A quantum dot of 16 unit cubes in three layers

Layer 1:
· · · ·
· A B ·
· C D ·

Layer 2:
E F · ·
G H I ·
J K L ·

Layer 3:
· · · ·
· · M N
· O P ·

Layers are stacked along z, with x to the right and y up the page. Bound the lowest eigenvalue λ of the continuum −∇² in the union of A to P, with ψ = 0 on its surface. Then bound the probabilities of some well-occupied cubes.

Bounds, including those on probabilities, are rounded outwards (lower ones down, upper ones up). Gaps and the probabilities' ranges come from the printed bounds.

Enlarging the dot lowers λ, so the enclosing 4×3×3 box gives λ ≥ π²(1/16 + 1/9 + 1/9) ≥ 2.810. The ball of the same volume 16, with a radius just under 1.5632, lies lower too (Faber–Krahn), so λ ≥ π²/1.5632² ≥ 4.038. Along a wall-to-wall chord of length ℓ, the kinetic energy is at least π²/ℓ² per unit probability. Summed over the axis-parallel chords through a point, 1/ℓ² is 1/9 + 1/9 + 1/9 = 1/3 in K; 1/9 + 1/9 + 1/4 = 17/36 in H, I and L; 1/9 + 1/4 + 1/4 = 11/18 in B, C, D, M and P; 1/4 + 1/4 + 1/4 = 3/4 in A; 1/9 + 1/9 + 1 = 11/9 in G and J; 1/9 + 1/4 + 1 = 49/36 in E, F and O; and no less in N. So λ ≥ π²/3 ≥ 3.289.

A plane section, which costs at least its own lowest level (certified separately), can replace two of the chords. Each cube then pays for its section and for the chord normal to it.

normal | sections and their lower bounds | a cheapest cube | λ ≥
x | BDILMP 3.56; ACFHKO 4.47; EGJ 10.96; N 19.73 | I: 3.56 + π²/9 | 4.65
y | CDJKLOP 3.26; ABGHIMN 4.45; EF 12.33 | J: 3.26 + π²/9 | 4.35
z | EFGHIJKL 2.72; ABCD 4.93; MNOP 8.58 | I: 2.72 + π²/9 | 3.81

The inscribed 2×2×2 box ABCDHIKL gives λ ≤ 3π²/4 ≤ 7.403. A better trial state mixes the normalized ground states of four boxes, each extended by zero: u₁ on ABCDHIKL (2×2×2, level 7.403), u₂ on BDILMP (1×2×3, level 13.44), u₃ on CDKLOP (2×1×3, level 13.44) and u₄ on EFGHJK (2×3×1, level 13.44). Where they overlap, (∫uᵢuⱼ, ∫∇uᵢ·∇uⱼ) is (0.486, 2.94) for u₁u₂ and u₁u₃; (0.154, 0.170) for u₁u₄; (0.360, 2.18) for u₂u₃; (0.0816, −0.0223) for u₃u₄. These are rounded to the safe side, and ψ = 10u₁ + u₂ + u₃ + 2u₄ has ∫ψ² ≥ 132.6464 and ∫|∇ψ|² ≤ 949.6108, so λ ≤ 7.159.

Hersch's method gives each shared face its own number p, and adds p∫ψ² over that face to the energy on one side and −p∫ψ² on the other, which changes nothing in total. Each cube then separates into intervals with these Robin coefficients at their ends (∞ at walls), and λ is at least the lowest cube's level. The table gives each interval's two coefficients and its ground state, with rounded constants and coordinates measured within the cube, and adds up the exact levels, each rounded down.

cube | x ends: ground state | y | z | level ≥
A | (∞, 0.3): sin(1.74x) | (0.1, ∞): sin(1.63(1−y)) | (∞, −0.8): sin(0.759z) | 3.03 + 2.66 + 0.57 = 6.26
B | (−0.3, ∞): sin(1.35(1−x)) | (0.1, ∞): sin(1.63(1−y)) | (∞, −0.3): sin(1.35z) | 1.82 + 2.66 + 1.82 = 6.30
C | (∞, 0.2): sin(1.69x) | (∞, −0.1): sin(1.50y) | (∞, −0.6): sin(1.05z) | 2.85 + 2.26 + 1.10 = 6.21
D | (−0.2, ∞): sin(1.43(1−x)) | (∞, −0.1): sin(1.50y) | (∞, −0.3): sin(1.35z) | 2.05 + 2.26 + 1.82 = 6.13
E | (∞, −1.7): sinh(1.55x) | (−1.3, ∞): sinh(0.978(1−y)) | (∞, ∞): sin(πz) | −2.42 − 0.96 + 9.86 = 6.48
F | (1.7, ∞): sin(2.22(1−x)) | (−2.9, ∞): sinh(2.88(1−y)) | (∞, ∞): sin(πz) | 4.94 − 8.31 + 9.86 = 6.49
G | (∞, −2.2): sinh(2.14x) | (0, 1.3): cos(0.943y) | (∞, ∞): sin(πz) | −4.58 + 0.88 + 9.86 = 6.16
H | (2.2, 0): cos(1.11(1−x)) | (−0.2, 2.9): sin(1.04(1−y) + 0.34) | (0.8, ∞): sin(1.96(1−z)) | 1.22 + 1.07 + 3.83 = 6.12
I | (0, ∞): cos(πx/2) | (0, ∞): cos(πy/2) | (0.3, 1.5): cos(1.16z − 0.25) | 2.46 + 2.46 + 1.35 = 6.27
J | (∞, −2.5): sinh(2.46x) | (∞, 0): sin(πy/2) | (∞, ∞): sin(πz) | −6.08 + 2.46 + 9.86 = 6.24
K | (2.5, 0): cos(1.14(1−x)) | (∞, 0.2): sin(1.69y) | (0.6, 2.2): sin(1.41(1−z) + 0.57) | 1.30 + 2.85 + 1.97 = 6.12
L | (0, ∞): cos(πx/2) | (∞, 0): sin(πy/2) | (0.3, 1.2): cos(1.10z − 0.27) | 2.46 + 2.46 + 1.20 = 6.12
M | (∞, 3.6): sin(2.53x) | (−0.4, ∞): sin(1.26(1−y)) | (−1.5, ∞): sinh(1.29(1−z)) | 6.39 + 1.59 − 1.66 = 6.32
N | (−3.6, ∞): sinh(3.59(1−x)) | (∞, ∞): sin(πy) | (∞, ∞): sin(πz) | −12.93 + 9.86 + 9.86 = 6.79
O | (∞, −0.7): sin(0.921x) | (∞, ∞): sin(πy) | (−2.2, ∞): sinh(2.14(1−z)) | 0.84 + 9.86 − 4.58 = 6.12
P | (0.7, ∞): sin(1.92(1−x)) | (∞, 0.4): sin(1.79y) | (−1.2, ∞): sinh(0.790(1−z)) | 3.68 + 3.20 − 0.63 = 6.25

Hence λ ≥ 6.12, set by H, K, L and O, which beats the planes' 4.65. Subdividing tightens this. Each row below uses the optimal p on its grid for the lower bound, and Rayleigh–Ritz with piecewise triquadratic functions for the upper one. Graded parts grow as 1:3:5 from both ends.

parts per side | numbers p | functions | lower | upper | gap/upper | time
1 | 24 | 51 | 6.20 | 6.76 | 8.3% | 10 ms
2 equal | 288 | 679 | 6.35 | 6.66 | 4.7% | 60 ms
4 equal | 2688 | 6735 | 6.47 | 6.63 | 2.4% | 0.9 s
4 graded | 2688 | 6735 | 6.516 | 6.611 | 1.4% | 1.0 s
6 graded | 9504 | 24311 | 6.556 | 6.606 | 0.76% | 11 s

Add a potential ±v where the ground state has probability P. As a trial state it gives λ(±v) ≤ λ ± vP, so with λ ≤ 6.606, Hersch's lower bounds on λ(+v) and λ(−v) confine P.

place | v | λ(+v) ≥ | λ(−v) ≥ | proved range of P | best trial state
K | 2 | 6.822 | 6.115 | 10.8% to 24.6% | 17.2%
H | 2 | 6.806 | 6.134 | 10.0% to 23.6% | 16.1%
L | 2 | 6.767 | 6.189 | 8.0% to 20.9% | 14.5%